Weighted clusters for the mixed-spin (3/2, 1/2) Heisenberg model on a partly bond-decorated Union Jack lattice, J = (1, 0.2)

Spins 3/2 (A sites) and 1/2 (B and C sites) sit on the infinite Union Jack lattice with an extra site on each bond of one kind. Its 2D cell has four sites (A, B, C1, C2), and C1(0,1) is C1 shifted by (0,1) cells. Each cell's eight bonds form two symmetry classes:
class 1, J₁ = 1: A–C1, A–C1(0,1), A–C2, A–C2(−1,0) (making a connected net)
class 2, J₂ = 0.2: A–B, A–B(−1,0), A–B(0,−1), A–B(−1,−1) (original bonds, making a connected net)
H = Σ J Sᵢ·Sⱼ counts each bond once, with ħ = 1. Bound the ground-state energy per site, e.

Bounds are rounded outwards (lower ones down, upper ones up), and a tiny safety margin can shift even round values. Gaps and percentages come from the printed numbers.

Let c₁, c₂ be the means of ⟨S·S⟩ over each class. Then e = c₁ + 0.2 c₂. Adding angular momenta shows 2c₁ ≥ −2 on a two-arm star (C1, A, A(0,−1)) and 4c₂ ≥ −7/2 on a four-arm star (B, A, A(1,0), A(0,1), A(1,1)). Multiplying by 0.5 and 0.05 and summing gives e ≥ −1.1750.

Any state bounds e from above. These repeat a unit along the given cell vectors, perhaps with commuting or disjoint gates on top, so that interval arithmetic can evaluate them on the infinite lattice.
optimized unit | repeated by | e ≤
four unentangled spins | (1,0) (0,1) | −0.9 + 10⁻⁶
four spins with 8 commuting gates exp(−iθSᶻSᶻ), one a bond, in local axes | (1,0) (0,1) | −1.0599
two 12-site clusters | (2,−2) (1,2) | −1.0281
two 12-site clusters joined by six 3-site gates | (2,−2) (1,2) | −1.0820

For Anderson's cluster bound, spread one cell's total couplings, 4 for c₁ and 0.8 for c₂, over the matching terms in a cluster, to make an operator W. Averaged over its symmetry copies, ⟨W⟩ = 4e in the ground state, so e ≥ λ/4 for its lowest eigenvalue λ. The weights can be tuned, and other terms added with weights that cancel over equivalent places, since neither changes that average. These are six of 50 clusters tried with tuned weights, each the best trade-off of bound and simplicity in its size range, except V, picked as a weaker contrast:
I, a square: A, B, A(1,0), C2
II, B with three of its four neighbours and two further sites: B, A, A(1,0), A(0,1), C2, C1(0,1)
III, B with its four neighbours and two further sites: B, A, A(1,1), A(1,0), A(0,1), C2, C1(0,1)
IV, B with its four neighbours and four further sites: B, A, A(1,0), A(0,1), A(1,1), C2, C1(0,1), C2(0,1), C1(1,1)
V, A with its eight neighbours: A, C1, C2, C1(0,1), C2(−1,0), B, B(−1,0), B(0,−1), B(−1,−1)
VI, a square with six of its 13 neighbours and one further site: A, B, A(1,0), C2, A(0,1), A(1,1), C2(0,1), C1(0,1), C1(1,1), B(1,0), B(−1,0)

The table has certified lower bounds on e, with the number of free weights in brackets. The gap is from a row's best bound to the best trial state's energy, relative to that energy's magnitude, 1.0820.
cluster | sites | bonds by class | equal weights | tuned weights | added pair terms | added four-site terms | gap | seconds
I | 4 | 2+2 | −1.2001 | none free | none free | none free | 11% | <0.1
II | 6 | 4+3 | −1.1729 | −1.1724 (2) | none free | −1.1724 (3) | 8.4% | 0.2
III | 7 | 4+4 | −1.1639 | −1.1634 (3) | −1.1621 (8) | −1.1614 (27) | 7.3% | 1
IV | 9 | 8+4 | −1.1538 | none free | none free | none free | 6.6% | 0.2
V | 9 | 4+4 | −1.2142 | none free | none free | none free | 12% | <0.1
VI | 11 | 8+8 | −1.1606 | −1.1538 (2) | −1.1538 (8) | not run | 6.6% | 4
The 7 sites of III beat the 9 of V by 0.0528.

Number the sites of IV from 1 to 9. Equal weights put 0.5 for c₁ on 2–6, 2–7, 3–6, 3–9, 4–7, 4–8, 5–8, 5–9; 0.2 for c₂ on 1–2, 1–3, 1–4, 1–5. For total Sᶻ = 3/2, 5/2, 7/2, 9/2, 11/2, W's lowest levels are −4.6151, −4.6151, −4.6151, −3.5176, −2.0717, and no other sector goes below the least of them. Interval Cholesky factorization proves W ≥ −4.6152, so e ≥ −1.1538.

So −1.1538 ≤ e ≤ −1.0820, which is 0.1820 to 0.2538 below the unentangled state's −0.9. Quantum Monte Carlo on 1024 sites at temperature 1/20 gives an uncertified −1.0944 ± 0.0003, 83% of the way from the lower bound to the upper.
uncertified mean | optimum of cluster IV | best trial state | difference × coefficient in e
c₁ | −0.9837 | −0.9373 | 0.0464
c₂ | −0.8504 | −0.7239 | 0.0253
The last column adds up to 0.0717, which differs from cluster IV's gap of 0.0718 owing to rounding.

Reusing cluster IV, without added terms, at other values of J₂ gives these bounds, beside its uncertified means:
J₂ | e ≥ | c₁ | c₂
−0.4 | −1.2676 | −0.98 | 0.72
−0.2 | −1.1241 | −0.98 | 0.71
0 | −0.9840 | −0.98 | −0.08
0.4 | −1.3241 | −0.98 | −0.85
0.6 | −1.4949 | −0.98 | −0.85
1 | −1.8374 | −0.98 | −0.86
Used as a trial state at another J₂, the original ground state has energy e + (c₂)(J₂ − 0.2), which can't be below that row's bound. Since e ≤ −1.0820, J₂ = 1 gives c₂ ≥ (−1.8374 + 1.0820)/0.8 ≥ −0.945 and J₂ = 0 gives c₂ ≤ (−0.9840 + 1.0820)/(−0.2) ≤ −0.490.